Bazley against Temple for masses 1, 1 and 5 and charges −3/4, −1 and 4

In the 3D continuum (ħ = 1), three particles with masses 1, 1 and 5 and charges −3/4, −1 and 4 have
H = p₁²/2 + p₂²/2 + p₃²/10 + 3/(4r₁₂) − 3/r₁₃ − 4/r₂₃.
E is the bottom of the spectrum at zero total momentum, with no exchange symmetry imposed.

Final and intermediate bounds are rounded outwards (lower ones down, upper ones up), with the masses around a fixed centre rounded up. Gaps come from the printed bounds.

1. Bazley's projection. Since p₃² = (p₁ + p₂)² = −p₁²/3 + p₂²/4 + (3/4)((4/3)p₁ + p₂)², the kinetic energy is at least that of masses 1.08 and 0.953 around a fixed centre. Without 3/(4r₁₂) the ground state is exp(−3.24r₁₃ − 3.812r₂₃), at −4.86 − 7.624 = −12.484, and the next level is 3.645 higher. That alone gives E ≥ −12.484. The bare ground state has ⟨r₁₂⟩ = 3/6.48 + 3/7.624 − (3·3.24² + 7·3.24·3.812 + 3·3.812²)/(2·7.052³) ≤ 0.6262, so by Cauchy–Schwarz 3/(4r₁₂) is at least (3/4)/0.6262 times its projector. That lifts this one state and leaves the next level where it is.
E ≥ −12.484 + min((3/4)/0.6262, 3.645) ≥ −11.287. It also shows that H's second level is at least −8.839.

2. Unscreened exponents. For ψ = exp(−2.5r₁₃ − 3.33r₂₃),
Hψ/ψ = −10.40334 − 0.004/r₂₃ + 3/(4r₁₂) − 1.665·cos θ, with θ the angle at 3.
1/r₁₃ has mean and standard deviation 2.5, and 1/r₂₃ has 3.33; cos θ has mean 0 and variance 1/3. These are independent. Particle 2's cloud has the potential 1/r − (3.33 + 1/r)e^(−6.66r), and ⟨1/r₁₂²⟩ = ∫k dk/((1 + k²/25)(1 + k²/44.3556))².
⟨1/r₁₂⟩ = 2.5·3.33·(2.5² + 3·2.5·3.33 + 3.33²)/5.83³ ≈ 1.777713
⟨1/r₁₂²⟩ = 2·8.325²·17.3389/4.8389² − 8·8.325⁴·ln(3.33/2.5)/4.8389³ ≈ 5.415404, so Var(1/r₁₂) ≈ 2.25514
⟨1/(r₁₂r₁₃)⟩ = 2.5²·3.33·9.16/5.83² ≈ 5.608964, so their covariance is about 1.16468
⟨1/(r₁₂r₂₃)⟩ = 3.33²·2.5·8.33/5.83² ≈ 6.794169, so their covariance is about 0.874385
⟨cos θ/r₁₂⟩ = 8.325²/5.83³ ≈ 0.349754
H's mean is −10.40334 − 0.004·3.33 + (3/4)·1.777713, between −9.084 and −9.083, so E ≤ −9.083. Its variance, about (0.004·3.33)² + 1.665²/3 + (9/16)·2.25514 − 0.006·0.874385 − 2.4975·0.349754, is at most 1.315.
Temple's inequality, mean − variance/(second level − mean), gives E ≥ −9.084 − 1.315/(9.083 − 8.839) ≥ −14.474.

3. Screened exponents. For ψ = exp(−2.2r₁₃ − 3.2r₂₃),
Hψ/ψ = −9.048 − 0.36/r₁₃ − 0.16/r₂₃ + 3/(4r₁₂) − 1.408·cos θ.
1/r₁₃ has mean and standard deviation 2.2, and 1/r₂₃ has 3.2.
⟨1/r₁₂⟩ = 2.2·3.2·(2.2² + 3·2.2·3.2 + 3.2²)/5.4³ ≈ 1.618452
⟨1/r₁₂²⟩ = 2·7.04²·15.08/5.4² − 8·7.04⁴·ln(3.2/2.2)/5.4³ ≈ 4.501142, so Var(1/r₁₂) ≈ 1.8818
⟨1/(r₁₂r₁₃)⟩ = 2.2²·3.2·8.6/5.4² ≈ 4.567791, so their covariance is about 1.0072
⟨1/(r₁₂r₂₃)⟩ = 3.2²·2.2·7.6/5.4² ≈ 5.871495, so their covariance is about 0.69245
⟨cos θ/r₁₂⟩ = 7.04²/5.4³ ≈ 0.31475
H's mean is −9.048 − 0.36·2.2 − 0.16·3.2 + (3/4)·1.618452, between −9.139 and −9.138, so E ≤ −9.138. Its variance, about (0.36·2.2)² + (0.16·3.2)² + 1.408²/3 + (9/16)·1.8818 − 0.54·1.0072 − 0.24·0.69245 − 2.112·0.31475, is at most 1.234.
Temple's inequality gives E ≥ −9.139 − 1.234/(9.138 − 8.839) ≥ −13.267.

4. Retuned exponents, aimed at Temple's bound. For ψ = exp(−2.3r₁₃ − 3.27r₂₃),
Hψ/ψ = −9.58974 − 0.24/r₁₃ − 0.076/r₂₃ + 3/(4r₁₂) − 1.5042·cos θ.
1/r₁₃ has mean and standard deviation 2.3, and 1/r₂₃ has 3.27.
⟨1/r₁₂⟩ = 2.3·3.27·(2.3² + 3·2.3·3.27 + 3.27²)/5.57³ ≈ 1.67760
⟨1/r₁₂²⟩ = 2·7.521²·15.9829/5.4029² − 8·7.521⁴·ln(3.27/2.3)/5.4029³ ≈ 4.83232, so Var(1/r₁₂) ≈ 2.0180
⟨1/(r₁₂r₁₃)⟩ = 2.3²·3.27·8.84/5.57² ≈ 4.92885, so their covariance is about 1.0704
⟨1/(r₁₂r₂₃)⟩ = 3.27²·2.3·7.87/5.57² ≈ 6.23861, so their covariance is about 0.75286
⟨cos θ/r₁₂⟩ = 7.521²/5.57³ ≈ 0.32733
H's mean is −9.58974 − 0.24·2.3 − 0.076·3.27 + (3/4)·1.67760, between −9.133 and −9.132, so E ≤ −9.132. Its variance, about (0.24·2.3)² + (0.076·3.27)² + 1.5042²/3 + (9/16)·2.0180 − 0.36·1.0704 − 0.114·0.75286 − 2.2563·0.32733, is at most 1.047.
Temple's inequality gives E ≥ −9.133 − 1.047/(9.132 − 8.839) ≥ −12.707.

Result: −11.287 ≤ E ≤ −9.138. Relative to the trial state's total binding, 9.138, the gaps are 36.6% (no repulsion), 23.5% (Bazley), 58.4% (Temple, unscreened exponents), 45.2% (Temple, screened exponents) and 39.1% (Temple, retuned exponents). A large basis gives −9.169 (uncertified), 2.118 above the lower bound and 0.031 below the upper. By Eckart's inequality, the ground state's weight in exp(−2.2r₁₃ − 3.2r₂₃) is at least (9.138 − 8.839)/(11.287 − 8.839) ≥ 0.12.

Second case. Three particles with masses 1, 1 and 5 and charges −3/4, −1 and 6 have
H = p₁²/2 + p₂²/2 + p₃²/10 + 3/(4r₁₂) − 9/(2r₁₃) − 6/r₂₃.

1. Bazley's projection. Since p₃² = (p₁ + p₂)² = −p₁²/4 + p₂²/5 + 0.8((5/4)p₁ + p₂)², the kinetic energy is at least that of masses 1.06 and 0.962 around a fixed centre. Without 3/(4r₁₂) the ground state is exp(−4.77r₁₃ − 5.772r₂₃), at −10.7325 − 17.316 = −28.0485, and the next level is 8.049375 higher. That alone gives E ≥ −28.049. The bare ground state has ⟨r₁₂⟩ = 3/9.54 + 3/11.544 − (3·4.77² + 7·4.77·5.772 + 3·5.772²)/(2·10.542³) ≤ 0.4204, so by Cauchy–Schwarz 3/(4r₁₂) is at least (3/4)/0.4204 times its projector.
E ≥ −28.0485 + min((3/4)/0.4204, 8.049375) ≥ −26.265. It also shows that H's second level is at least −20.000.

2. Unscreened exponents. For ψ = exp(−3.75r₁₃ − 5r₂₃),
Hψ/ψ = −23.4375 + 3/(4r₁₂) − 3.75·cos θ, with θ the angle at 3.
1/r₁₃ has mean and standard deviation 3.75, and 1/r₂₃ has 5; cos θ has mean 0 and variance 1/3. These are independent. Particle 2's cloud has the potential 1/r − (5 + 1/r)e^(−10r), and ⟨1/r₁₂²⟩ = ∫k dk/((1 + k²/56.25)(1 + k²/100))².
⟨1/r₁₂⟩ = 3.75·5·(3.75² + 3·3.75·5 + 5²)/8.75³ ≈ 2.667638
⟨1/r₁₂²⟩ = 2·18.75²·39.0625/10.9375² − 8·18.75⁴·ln(5/3.75)/10.9375³ ≈ 12.19477, so Var(1/r₁₂) ≈ 5.0785
⟨1/(r₁₂r₁₃)⟩ = 3.75²·5·13.75/8.75² ≈ 12.62755, so their covariance is about 2.6239
⟨1/(r₁₂r₂₃)⟩ = 5²·3.75·12.5/8.75² ≈ 15.30612, so their covariance is about 1.9679
⟨cos θ/r₁₂⟩ = 18.75²/8.75³ ≈ 0.52478
H's mean is −23.4375 + (3/4)·2.667638, between −21.437 and −21.436, so E ≤ −21.436. Its variance, about 3.75²/3 + (9/16)·5.0785 − 5.625·0.52478, is at most 4.593.
Temple's inequality, mean − variance/(second level − mean), gives E ≥ −21.437 − 4.593/(21.436 − 20.000) ≥ −24.636.

3. Screened exponents. For ψ = exp(−3.5r₁₃ − 4.9r₂₃),
Hψ/ψ = −21.756 − 0.3/r₁₃ − 0.12/r₂₃ + 3/(4r₁₂) − 3.43·cos θ.
1/r₁₃ has mean and standard deviation 3.5, and 1/r₂₃ has 4.9.
⟨1/r₁₂⟩ = 3.5·4.9·(3.5² + 3·3.5·4.9 + 4.9²)/8.4³ ≈ 2.537905
⟨1/r₁₂²⟩ = 2·17.15²·36.26/11.76² − 8·17.15⁴·ln(4.9/3.5)/11.76³ ≈ 11.05374, so Var(1/r₁₂) ≈ 4.6128
⟨1/(r₁₂r₁₃)⟩ = 3.5²·4.9·13.3/8.4² ≈ 11.31424, so their covariance is about 2.4316
⟨1/(r₁₂r₂₃)⟩ = 4.9²·3.5·11.9/8.4² ≈ 14.17257, so their covariance is about 1.7368
⟨cos θ/r₁₂⟩ = 17.15²/8.4³ ≈ 0.49624
H's mean is −21.756 − 0.3·3.5 − 0.12·4.9 + (3/4)·2.537905, between −21.491 and −21.490, so E ≤ −21.490. Its variance, about (0.3·3.5)² + (0.12·4.9)² + 3.43²/3 + (9/16)·4.6128 − 0.45·2.4316 − 0.18·1.7368 − 5.145·0.49624, is at most 4.005.
Temple's inequality gives E ≥ −21.491 − 4.005/(21.490 − 20.000) ≥ −24.179.

Result: −24.179 ≤ E ≤ −21.490. Relative to the trial state's total binding, 21.490, the gaps are 30.5% (no repulsion), 22.2% (Bazley), 14.6% (Temple, unscreened exponents) and 12.5% (Temple, screened exponents). A large basis gives −21.563 (uncertified). By Eckart's inequality, the ground state's weight in exp(−3.5r₁₃ − 4.9r₂₃) is at least (21.490 − 20.000)/(24.179 − 20.000) ≥ 0.35.